Bounds on ground-state correlations in the spinless t–V model on a chain with four-rings and six sites per cell at n = 1/2

Spinless fermions move on an infinite one-dimensional lattice with sites A, B, C, D, E and F in each cell. Each cell's bonds, with the far end's cell offset in brackets, are of four types:
  α: A–C, F–D(1)
  β: A–E, B–F, A–E(1), F–B(1)
  γ: A–F
  δ: B–E
Coordination numbers are 4 for A and F, 3 for B and E, and 1 for C and D.

  H = Σ_bonds [−t T_ij + V q_i q_j],

with T_ij = c†_i c_j + h.c. and q_i = n_i − ½. Here t = 1 and V = 1.5. There are n = 1/2 fermions per site, or 3 per cell, and e is the ground-state energy per site. What can be proved about ⟨q(A0) q(F0)⟩ and ⟨T(B0,E0)⟩ and about other local means, in any ground state averaged over the translations and point symmetries of H? Sites are named by position, so B1 is site B of cell 1.

Bounds and proved ranges are rounded outwards (lower ends down, upper ends up). Percentages and ratios come from the printed numbers.

Averaging also over the particle–hole symmetry changes none of the means bounded here. The state's expectation values (moments) have the given density, and obey four more kinds of constraint. Minimizing and maximizing a mean over all symmetric moments that do so is a semidefinite program, whose dual certifies the range.

Positivity: ⟨O†O⟩ ≥ 0 for every O on one bond, and for all linear combinations of the following. Operators are taken from windows: those of radius 0 to 5, counted in bonds, around the sites B0 E0 hold 2, 6, 14, 18, 26 and 30 sites. The largest supplies c_i. That of radius 4 supplies n_i; c†_i c_j; c_i c_j; q_i c_j. Here a pair i, j is a bond. Adjoints are included. These involve 495 moments and give e ≥ −0.8725.

Energy: a ground state lies below every trial state. Uncorrelated sites, filled at random, have energy 0. A Hartree–Fock state (densities that differ by up to 0.66 on equivalent sites) gives e ≤ −0.8348. Matrix-product states of bond dimension 16 and 40 give e ≤ −0.8538 and −0.8542. So the moments' energy is held below −0.8542.

Stationarity: ⟨[H, O]⟩ = 0 for every number-conserving O. A search among O of low degree gave eleven independent equations with no new moments, raising the bound to −0.8716.

Stability: the state is a ground state of H − μN for some chemical potential μ, so ⟨O†[H − μN, O]⟩ ≥ 0. This is imposed for linear combinations of one-site operators from the window of radius 4. Particle–hole symmetry allows μ = 0, so they may add or remove particles. For Hermitian O it is the sum rule ⟨[O, [H, O]]⟩ ≥ 0:
  O = q(A0) gives ⟨T(A0,C0)⟩ + 2⟨T(A0,E0)⟩ + ⟨T(A0,F0)⟩ ≥ 0.

The table has the proved ranges as constraints are added, and then as some are weakened again.
constraints | ⟨q(A0) q(F0)⟩ | ⟨T(B0,E0)⟩ | seconds
single bonds and energy | −0.250 to 0.250 | −1.000 to 1.000 | <0.1
positivity and energy | −0.156 to −0.001 | 0.318 to 0.831 | 2
+ stationarity | −0.153 to −0.004 | 0.369 to 0.796 | 2
+ stability | −0.153 to −0.004 | 0.369 to 0.796 | 2
all four, with the mean-field ceiling −0.8348 | −0.179 to 0.036 | 0.222 to 0.835 | 2
no energy ceiling | −0.250 to 0.134 | −0.242 to 0.903 | 2
no energy ceiling and no stability | −0.250 to 0.250 | −1.000 to 1.000 | 1
For ⟨q(A0) q(F0)⟩, stationarity narrows the range by 3.9%. With no ceiling it is 2.6 times as wide, and there stability cuts 23% of the range. For ⟨T(B0,E0)⟩, stationarity narrows the range by 17%. With no ceiling it is 2.7 times as wide, and there stability cuts 43% of the range.

With all constraints, the proved ranges are these, beside uncertified values.
mean | bonds apart | proved range | best trial state | mean field
⟨T(B0,E0)⟩ | 1 | 0.369 to 0.796 | 0.670 | 0.547
⟨T(A0,E0)⟩ | 1 | 0.227 to 0.414 | 0.313 | 0.322
⟨T(A0,C0)⟩ | 1 | 0.525 to 0.860 | 0.780 | 0.686
⟨T(A0,F0)⟩ | 1 | 0.073 to 0.324 | 0.193 | 0.198
⟨q(A0) q(F0)⟩ | 1 | −0.153 to −0.004 | −0.067 | −0.074
⟨q(A0) q(C0)⟩ | 1 | −0.224 to −0.155 | −0.199 | −0.201
⟨q(B0) q(E0)⟩ | 1 | −0.220 to −0.116 | −0.170 | −0.171
⟨q(A0) q(E0)⟩ | 1 | −0.162 to −0.054 | −0.083 | −0.105
⟨q(A0) q(B0)⟩ | 2 | 0.006 to 0.141 | 0.055 | 0.077
⟨q(B0) q(B1)⟩ | 2 | −0.056 to 0.164 | 0.041 | 0.097
⟨q(C0) q(F0)⟩ | 2 | −0.030 to 0.156 | 0.067 | 0.084
⟨q(B0) q(D0)⟩ | 2 | −0.010 to 0.161 | 0.066 | 0.100
⟨q(A0) q(A1)⟩ | 2 | −0.031 to 0.125 | 0.029 | 0.064

The ranges prove, for instance, ⟨T(B0,E0)⟩ > ⟨T(A0,F0)⟩, ⟨T(A0,C0)⟩ > ⟨T(A0,E0)⟩, ⟨T(A0,C0)⟩ > ⟨T(A0,F0)⟩ and ⟨q(A0) q(F0)⟩ > ⟨q(A0) q(C0)⟩. They exclude none of the mean-field values. The energy itself is known to 2.0% of the 0.8542 gained over the uncorrelated sites: −0.8716 ≤ e ≤ −0.8542.